Certified bond orders and spin densities of the cation of catechol in the Hubbard model

The neutral parent is C₆H₆O₂, with the SMILES Oc1ccccc1O. Its eight heavy atoms, numbered in that order, have one π orbital each, and the eight bonds are 1–2–…–8 and 2–7. The Hamiltonian is H = −t Σ hᵢⱼ + Σ εᵢnᵢ + U Σ nᵢ↑nᵢ↓, where hᵢⱼ = Σσ (c†ᵢσ cⱼσ + h.c.) hops along a bond. Here t = 1 and U = 2, so energies are in units of t. The site energy εᵢ is −3 on oxygens 1 and 8, and 0 elsewhere.

Consider the lowest state of this finite lattice model with nine π electrons and total spin S = Sᶻ = 1/2, or the equal mixture if there are several. We bound its expectation values of 12 local operators X, such as h₃₄, Sᶻ₂, n₂↑n₂↓ and S₃·S₄. A bond's order is ⟨hᵢⱼ⟩/2.

Bounds are rounded outwards (lower ones down, upper ones up). Ratios and percentages come from the printed numbers.

The Hückel levels are −3.467, −3.255, −1.820, −0.932, −0.758, 1.045, 1.113 and 2.073, so nine free electrons leave an open shell, with one in the orbital at −0.758. Atom by atom, the frontier orbital is (0.23, −0.51, −0.10, 0.43, 0.43, −0.10, −0.51, 0.23) at −0.758. A Lanczos vector of spin 1/2 over 3920 determinants shows that the lowest doublet has ⟨H⟩ ≤ −14.3411, against −14.0001 for the best determinant found, a correlation energy of 0.3410. So that doublet's ⟨X⟩ lies between the least and greatest values over all moments that obey its ceiling on ⟨H⟩, make ⟨A†B⟩ a positive semidefinite matrix, and have ⟨A†Z⟩ = 0 for Z = Σnᵢ − 9 and the total Sᶻ − 1/2 and S⁺. They are also invariant under the symmetry (1↔8, 2↔7, 3↔6, 4↔5). A and B run over 1, cᵢσ, nᵢ, nᵢ↑nᵢ↓, cᵢ↑cᵢ↓ and the spins Sᵢ and the families below, together with adjoints, spin-rotated images and i ↔ j.

level | added | moments | ⟨H⟩ ≥ | room under the ceiling | room/correlation energy | seconds for all X
1 | nᵢ↓cᵢ↑ on the 8 atoms | 296 | −14.6976 | 0.3565 | 105% | 4.0
2 | Sᶻᵢcⱼ↑ + S⁻ᵢcⱼ↓ on the 8 bonds | 611 | −14.4786 | 0.1375 | 40% | 19
3 | Sᶻᵢcₖ↑ + S⁻ᵢcₖ↓ on the 10 pairs i, k two bonds apart; c†ᵢσ cⱼσ′ and cᵢσ cⱼσ′ on the 8 bonds | 1670 | −14.4309 | 0.0898 | 26% | 190
4 | stationarity conditions, ⟨[H, A†B]⟩ = 0, true of any eigenstate, for A and B of the form cᵢ↑ or nᵢ↓cᵢ↑ | 1730 | −14.4276 | 0.0865 | 25% | 210

Each end of each interval on ⟨X⟩ has its own verified certificate.

X | free electrons | level 1 | level 2 | level 3 | level 4 | symmetry-averaged trial state
h₁₂ | 0.689 | [0.33, 1.25] | [0.53, 1.11] | [0.594, 1.059] | [0.712, 0.920] | 0.868
h₂₃ | 1.205 | [0.50, 1.51] | [0.75, 1.38] | [0.814, 1.328] | [0.930, 1.201] | 1.086
h₂₇ | 0.741 | [0.18, 1.51] | [0.41, 1.28] | [0.493, 1.179] | [0.642, 1.077] | 0.773
h₃₄ | 1.415 | [0.59, 1.69] | [0.86, 1.60] | [0.970, 1.559] | [1.037, 1.451] | 1.381
h₄₅ | 0.967 | [0.29, 1.74] | [0.53, 1.51] | [0.613, 1.397] | [0.750, 1.296] | 0.955
h₃₄ − h₂₇ | 0.674 | [−0.58, 1.11] | [−0.25, 0.93] | [−0.078, 0.866] | [−0.002, 0.712] | 0.608
Sᶻ₂ | 0.128 | [−0.12, 0.27] | [−0.03, 0.23] | [0.011, 0.202] | [0.037, 0.164] | 0.134
Sᶻ₃ | 0.005 | [−0.18, 0.30] | [−0.13, 0.21] | [−0.092, 0.157] | [−0.052, 0.135] | −0.018
n₁↑n₁↓ | 0.899 | [0.59, 0.98] | [0.67, 0.94] | [0.705, 0.914] | [0.776, 0.878] | 0.811
n₂↑n₂↓ | 0.114 | [0.00, 0.24] | [0.039, 0.188] | [0.050, 0.172] | [0.083, 0.139] | 0.106
S₂·S₇ | −0.027 | [−0.63, 0.63] | [−0.31, 0.08] | [−0.227, 0.039] | [−0.201, 0.022] | −0.044
S₃·S₄ | −0.187 | [−0.60, 0.60] | [−0.43, −0.09] | [−0.393, −0.140] | [−0.352, −0.159] | −0.286

No level proves that bond 3–4 has a higher order than 2–7, that the interaction lowers ⟨S₃·S₄⟩ or that the spin density on atom 3 is negative, as in the trial state. Subtracting level 4's intervals of h₃₄ and h₂₇ would give [−0.040, 0.809], 1.19 times as wide as bounding the difference itself. Stationarity narrows the intervals by 16% for S₂·S₇ up to 55% for h₁₂.

A worse trial state raises the ceiling. At level 3 the interval for h₂₇ then grows like this:

ceiling raised by | room | interval | width/√room
0 | 0.0898 | [0.493, 1.179] | 2.3
0.09 | 0.1798 | [0.349, 1.326] | 2.3
0.3 | 0.3898 | [0.110, 1.548] | 2.3
1 | 1.0898 | [−0.422, 1.873] | 2.2

From the first row to the third, the width goes as the room to the power 0.50, near the ½ expected if the least energy at fixed ⟨X⟩ is quadratic in ⟨X⟩.